Counting the levels of MgH¹²⁺ under −8 at R = 0.5

An electron in ℝ³ has H = −½Δ − 12/r_A − 1/r_B in atomic units, with A and B fixed 0.5 apart. How many states, not counting spin, lie below E = −8?

Intervals for energies are rounded outwards (lower ends down, upper ends up). The percentage comes from the printed numbers.

The united atom, of charge 13, has n < 13/4 there, or 1 + 4 + 9 = 14 states. The classical phase space holds 11.2. None of this is a proof.

With ξ = (r_A+r_B)/0.5, η = (r_B−r_A)/0.5 and axial angular momentum ±m, 2r_Ar_B(H + 8) splits into
X = −∂(ξ²−1)∂ + m²/(ξ²−1) + (ξ²−1) − 6.5ξ and Y = −∂(1−η²)∂ + m²/(1−η²) + (1−η²) − 5.5η.
Its positive prefactor keeps the number of negative directions, so each pair of eigenvalues with αᵢ + βⱼ < 0 is one level under −8, whose united-atom name has l = j+m and n = i+l+1. On Laguerre and Legendre series X and Y are diagonal plus squares. Dropping all squares gives αᵢ ≥ 2(2i+m+1) − m²/4 − 13.8125 and βⱼ ≥ l(l+1) − 5.5. Keeping the squares among the first N and L coefficients raises these floors, and setting the other coefficients to zero gives ceilings. That brackets the number of levels at each m:
N | L | m=0 | m=1 | m=2 | m≥3 | states | time
0 | 0 | 0–14 | 0–8 | 0–4 | 0–1 | 0–40 | 1 ms
2 | 3 | 5–9 | 3–4 | 1 | 0 | 13–19 | 4 ms
3 | 5 | 6–7 | 3 | 1 | 0 | 14–15 | 5 ms
4 | 7 | 6 | 3 | 1 | 0 | 14 | 5 ms

Here are the eigenvalues, each certified to a unit in its last place, and the last β with which each α has a negative sum. All of them grow with m, so the first empty m ends the list.
m = 0: α = −8.6, −4.4, 1.2, 9.0, …; β = −2.3, 3.3, 7.2, 12.8, …. −8.6 pairs up to 7.2 (1sσ to 3dσ); −4.4 pairs up to 3.3 (2sσ, 3pσ); 1.2 pairs up to −2.3 (3sσ).
m = 1: α = −8.2, −2.5, 4.5, …; β = 1.4, 6.8, 12.8, …. −8.2 pairs up to 6.8 (2pπ, 3dπ); −2.5 pairs up to 1.4 (3pπ).
m = 2: α = −7.5, −0.6, …; β = 6.1, 12.7, …. −7.5 pairs up to 6.1 (3dδ).
m = 3: α = −6.6, …; β = 12.5, …. No sum is negative.
That makes exactly 6 + 2×(3 + 1) = 14 states.

The last level in is 3sσ, in [−8.79, −8.78], and the first out is 4dσ, in [−5.47, −5.46]. Phase space was 20% too low.

At R = 1, X's last terms become 4(ξ²−1) − 13ξ, and Y's 4(1−η²) − 11η.
m = 0: α = −12.1, −5.5, 4.3, 16.7, …; β = −5.6, 4.2, 10.4, 15.3, …. −12.1 pairs up to 10.4 (1sσ to 3dσ); −5.5 pairs up to 4.2 (2sσ, 3pσ); 4.3 pairs up to −5.6 (3sσ).
m = 1: α = −10.2, −1.5, 9.8, …; β = 0.2, 8.6, 15.1, …. −10.2 pairs up to 8.6 (2pπ, 3dπ); −1.5 pairs up to 0.2 (3pπ).
m = 2: α = −7.9, 2.5, …; β = 6.5, 14.6, …. −7.9 pairs up to 6.5 (3dδ).
m = 3: α = −5.4, …; β = 13.7, …. No sum is negative.
That makes exactly 6 + 2×(3 + 1) = 14 states.

At R = 2, X's last terms become 16(ξ²−1) − 26ξ, and Y's 16(1−η²) − 22η.
m = 0: α = −20.6, −6.7, 11.1, 31.9, …; β = −12.4, 5.3, 18.9, 24.9, …. −20.6 pairs up to 18.9 (1sσ to 3dσ); −6.7 pairs up to 5.3 (2sσ, 3pσ); 11.1 pairs up to −12.4 (3sσ).
m = 1: α = −14.9, 1.3, 20.7, …; β = −2.7, 13.3, 24.4, …. −14.9 pairs up to 13.3 (2pπ, 3dπ); 1.3 pairs up to −2.7 (3pπ).
m = 2: α = −8.8, 9.2, …; β = 7.3, 21.6, …. −8.8 pairs up to 7.3 (3dδ).
m = 3: α = −2.7, …; β = 17.7, …. No sum is negative.
That makes exactly 6 + 2×(3 + 1) = 14 states.